Linear HHeH³⁺ along a magnetic field of 2.4e10 T

Nuclei of charges 1, 2 and 1 are fixed on the z axis at −0.05, 0 and 0.05, at distances r₁, r₂ and r₃ from the electron. In atomic units the nonrelativistic electron has H = ½(p + A)² − 50000 − 1/r₁ − 2/r₂ − 1/r₃, with A = 50000(−y, x, 0), so B = 100000, and the lowest Landau level is at 0. In the 3D continuum, enclose E, the second level with L_z = 0.

Bounds, including those on constants and percentages, are rounded outwards (lower ones down, upper ones up). Gaps and percentages come from the printed numbers.

The Landau level n costs 100000n. Let Vₙ(z) be the attraction's element between levels 0 and n. A unit charge at the origin has V₀ = √50000·g, with ζ = √50000·|z| and g = √π exp(ζ²) erfc ζ. That peaks at √(50000π) ≤ 397, where (Vₙ/V₀)² = 1/4, 9/64 and 25/256 for n = 1, 2, 3, and falls as 1/|z| − 0.00001/|z|³. On n ≥ 1, a computed matrix norm gives 1/r ≤ 1.61n√B, so the attraction uses at most 4·1.61/√100000 ≤ 0.021 of those levels' cost. Completing the square on them puts E between the second levels of the 1D wells V₀ (of all the nuclei) and
  W = V₀ + Y/0.979,  Y = Σ Vₙχₙ over all n ≥ 1.
Freezing z gives χₙ = Vₙ/(100000n), and Schur's test allows the smoothed χₙ = (100000n + ½p_z²)⁻¹Vₙ. The table's Y is summed from unrounded Vₙ.
z | axial attraction | V₀ | V₁ | V₂ | frozen Y | smoothed Y
0 | ∞ | 833 | 396 | 300 | 2.8 | 1.4
0.025 | 133 | 131 | 1.78 | 0.074 | 3.2e-5 | 3.5e-5
0.05 | ∞ | 446 | 198 | 150 | 0.69 | 0.35
0.051 | 1050 | 362 | 122 | 78 | 0.20 | 0.16
0.052 | 548 | 303 | 78.8 | 42 | 0.075 | 0.076
0.054 | 297 | 228 | 36.2 | 14 | 0.014 | 0.019
0.058 | 169 | 155 | 10.7 | 2.3 | 0.0012 | 0.0018
0.07 | 86.9 | 85.7 | 1.15 | 0.068 | 1.3e-5 | 1.6e-5
0.13 | 33.4 | 33.4 | 0.0301 | 1.1e-4 | 9.1e-9 | 9.1e-9

With fine steps, and χ₁ to χ_N smoothed and used in the trial f(z)(|0⟩ + Σχₙ|n⟩):
N | lower | upper | gap/binding | seconds
0 | −12.2561 | −12.2521 | 0.033% | 0.8
1 | −12.2558 | −12.2531 | 0.022% | 0.8
3 | −12.2557 | −12.2534 | 0.019% | 0.8
10 | −12.2557 | −12.2535 | 0.018% | 0.8
40 | −12.2557 | −12.2535 | 0.018% | 0.8
Relative gaps use the electron's binding energy at the best upper bound, 12.2535, or about 333 eV. The adiabatic approximation, which keeps V₀ alone, has its level between −12.2542 and −12.2521. So the fine steps account for a gap of at most 0.018%, and that approximation misses at most 0.030% of the binding.

The adiabatic state has ⟨V₀⟩ ≈ 31.8 and √⟨z²⟩ ≈ 0.303 (uncertified), and rms distance from the axis √(2/100000) ≈ 0.00447.

At spacing R the nuclei repel with (9/2)/R:
R | E from | to | total from | to
0.0125 | −8.161 | −8.159 | 351.839 | 351.841
0.025 | −8.804 | −8.802 | 171.196 | 171.198
0.0375 | −10.103 | −10.100 | 109.897 | 109.900
0.05 | −12.256 | −12.253 | 77.744 | 77.747
0.075 | −18.484 | −18.480 | 41.516 | 41.520
0.1 | −24.411 | −24.407 | 20.589 | 20.593
0.2 | −32.522 | −32.518 | −10.022 | −10.018
These points don't bracket a minimum. A lone He⁺ with L_z = 0 has its lowest level between −70.397 and −70.388, below every total here.